A Lovász matrix for seven Pauli strings on five qubits

Each site has a spin ½ with Pauli matrices X, Y, Z, and a string is a product of these. Enclose the lowest eigenvalue E₀ of
  (a) H = 2X₁ + 2Z₂ − 2Y₁Y₂ + 2X₁X₅ − 2X₂X₃ + Y₃Z₅ − 2Y₂X₃X₄
  (b) H = 2X₁ − Z₂ − 3Y₁Y₂ − X₁X₅ − 3X₂X₃ + 2Y₃Z₅ + 2Y₂X₃X₄

Bounds are rounded outwards (lower ones down, upper ones up). Percentages come from the rounded numbers as printed.

(a) These terms anticommute:
  X₁ with Y₁Y₂
  Z₂ with Y₁Y₂, X₂X₃, Y₂X₃X₄
  Y₁Y₂ with X₁X₅, X₂X₃
  X₁X₅ with Y₃Z₅
  X₂X₃ with Y₃Z₅, Y₂X₃X₄
  Y₃Z₅ with Y₂X₃X₄
On any set of mutually anticommuting strings P, Σ⟨P⟩² ≤ 1, because the operator Σ⟨P⟩P has the mean Σ⟨P⟩² and squares to that same number. These inequalities can be added with weights. The weighted sets
  3 × {X₁, Y₁Y₂}
  4 × {Z₂, X₂X₃, Y₂X₃X₄}
  1 × {Y₁Y₂, X₁X₅}
  2 × {X₁X₅, Y₃Z₅}
add up to 3⟨X₁⟩² + 4⟨Z₂⟩² + 4⟨Y₁Y₂⟩² + 3⟨X₁X₅⟩² + 4⟨X₂X₃⟩² + 2⟨Y₃Z₅⟩² + 4⟨Y₂X₃X₄⟩² ≤ 10. By Cauchy–Schwarz, with each squared coupling divided by its coefficient in that sum,
  ⟨H⟩² ≤ 10·(4/3 + 4/4 + 4/4 + 4/3 + 4/4 + 1/2 + 4/4) = 215/3,
so E₀ ≥ −8.4657.

The strings Y₁Y₂, Z₂, Y₂X₃X₄, Y₃Z₅, X₁X₅ form an odd cycle in which only neighbours anticommute, so such sets need not be optimal. Write H = Σ hₖPₖ, in the order of H's terms. For a real symmetric N ⪰ 0, the operator Σ NₖₗPₖPₗ is a sum of squares, and the entries of anticommuting pairs drop out of it. With Nₖₗ = −5hₖhₗ for commuting pairs, take N =
  [54, −20, −19, −20, 20, −10, 20]
  [−20, 29, 8, −20, −25, −10, −21]
  [−19, 8, 19, −4, −14, 10, −20]
  [−20, −20, −4, 51, 20, 16, 20]
  [20, −25, −14, 20, 26, 4, 25]
  [−10, −10, 10, 16, 4, 15, −2]
  [20, −21, −20, 20, 25, −2, 29]
It is positive semidefinite, since
  xᵀNx = (1/15)(−10x₁ − 10x₂ + 10x₃ + 16x₄ + 4x₅ + 15x₆ − 2x₇)² + (1/111)(−37x₁ + 44x₂ + 37x₃ − 44x₄ − 50x₅ − 56x₇)² + (1/35)(35x₁ − 12x₂ − 24x₄ + 6x₅)² + (1/6475)(−52x₂ + 15x₄ + 12x₅ − 28x₇)² + (9/25)(x₂ − x₅ − x₇)² + x₅².
All cross terms cancel in 5H² + Σ NₖₗPₖPₗ = 5·25 + 223. So H² ≤ 348/5 and E₀ ≥ −8.3427.

For an upper bound, start from the uniform mixture with X₁ = −1, Y₂X₃X₄ = X₅ = 1. With c = cos θ and s = sin θ, U = exp(iθG/2) has U†PU = cP + i·sPG if P anticommutes with G. Apply U in turn for
  G = Z₂X₄, c₁ = 21/29, s₁ = 20/29
  G = X₂X₃X₄, c₂ = 21/29, s₂ = 20/29
  G = Z₁Y₂, c₃ = 24/25, s₃ = 7/25
  G = X₁Y₃Y₅, c₄ = 40/41, s₄ = 9/41
Only products of the fixed strings have nonzero means in the starting state, so ⟨X₁⟩ = −c₃ = −24/25, ⟨Z₂⟩ = −c₁s₂c₃ = −2016/4205, ⟨Y₁Y₂⟩ = s₃c₄ = 56/205, ⟨X₁X₅⟩ = −c₃c₄ = −192/205, ⟨X₂X₃⟩ = s₁c₃c₄ = 768/1189, ⟨Y₃Z₅⟩ = −c₃s₄ = −216/1025, ⟨Y₂X₃X₄⟩ = c₁c₂c₄ = 17640/34481. This gives ⟨H⟩ = 2·(−24/25) + 2·(−2016/4205) − 2·(56/205) + 2·(−192/205) − 2·(768/1189) − 216/1025 − 2·(17640/34481) ≤ −7.8241.

Hence −8.3427 ≤ E₀ ≤ −7.8241, a gap of 6.6% of the trial energy's depth below the spectrum's mean (at 0). Numerically (uncertified) E₀ ≈ −7.9519, so the lower bound has 75% of the slack.

(b) The weighted sets
  4 × {X₁, Y₁Y₂}
  3 × {Z₂, Y₁Y₂, X₂X₃}
  2 × {Y₁Y₂, X₁X₅}
  6 × {X₂X₃, Y₃Z₅, Y₂X₃X₄}
add up to 4⟨X₁⟩² + 3⟨Z₂⟩² + 9⟨Y₁Y₂⟩² + 2⟨X₁X₅⟩² + 9⟨X₂X₃⟩² + 6⟨Y₃Z₅⟩² + 6⟨Y₂X₃X₄⟩² ≤ 15. By Cauchy–Schwarz,
  ⟨H⟩² ≤ 15·(4/4 + 1/3 + 9/9 + 1/2 + 9/9 + 4/6 + 4/6) = 155/2,
so E₀ ≥ −√310/2 ≥ −8.8035.

With Nₖₗ = −5hₖhₗ for commuting pairs, take N =
  [48, 10, −24, 10, 30, −20, −20]
  [10, 14, 6, −5, 12, 10, 2]
  [−24, 6, 36, 5, −24, 30, 30]
  [10, −5, 5, 27, −15, −4, 10]
  [30, 12, −24, −15, 37, −13, −25]
  [−20, 10, 30, −4, −13, 29, 23]
  [−20, 2, 30, 10, −25, 23, 27]
It is positive semidefinite, since
  xᵀNx = (1/14)(10x₁ + 14x₂ + 6x₃ − 5x₄ + 12x₅ + 10x₆ + 2x₇)² + (2/819)(−99x₁ + 117x₃ + 25x₄ − 102x₅ + 90x₆ + 102x₇)² + (1/351)(−70x₁ − 77x₄ + 11x₅ + 27x₆ − 11x₇)² + (2/351)(−14x₁ − 28x₄ + 13x₅ − 13x₇)² + (1/2808)(72x₁ + 79x₄)² + (23/216)x₄².
All cross terms cancel in 5H² + Σ NₖₗPₖPₗ = 5·32 + 218. So H² ≤ 378/5 and E₀ ≥ −8.6949.

For an upper bound, take these blocks side by side (unnormalized, with Z = 1 on ↑):
  (4 − 2i)|↑↑⟩ + (−4 − i)|↑↓⟩ − 5|↓↑⟩ + (2 + 2i)|↓↓⟩ on sites 1 and 2, with ⟨X₁⟩ = −6/7, ⟨X₂⟩ = −24/35, ⟨Y₂⟩ = −22/35, ⟨Z₂⟩ = 2/7, ⟨Y₁Y₂⟩ = 16/35
  2|↑↑⟩ + (−2 − i)|↑↓⟩ + (−2 − i)|↓↑⟩ + 2|↓↓⟩ on sites 3 and 5, with ⟨X₃⟩ = ⟨X₅⟩ = −8/9, ⟨Y₃Z₅⟩ = −4/9
  |↑⟩ − |↓⟩ on site 4, with ⟨X₄⟩ = −1
A term's mean is the product of its parts' means in the blocks. This gives ⟨H⟩ = 2·(−6/7) − 2/7 − 3·(16/35) − (−6/7)·(−8/9) − 3·(−24/35)·(−8/9) + 2·(−4/9) + 2·(−22/35)·(−8/9)·(−1) = −502/63 ≤ −7.9682.

Hence −8.6949 ≤ E₀ ≤ −7.9682, a gap of 9.1% of the trial energy's depth below the spectrum's mean (at 0). Numerically E₀ ≈ −8.1784, so the lower bound has 71% of the slack.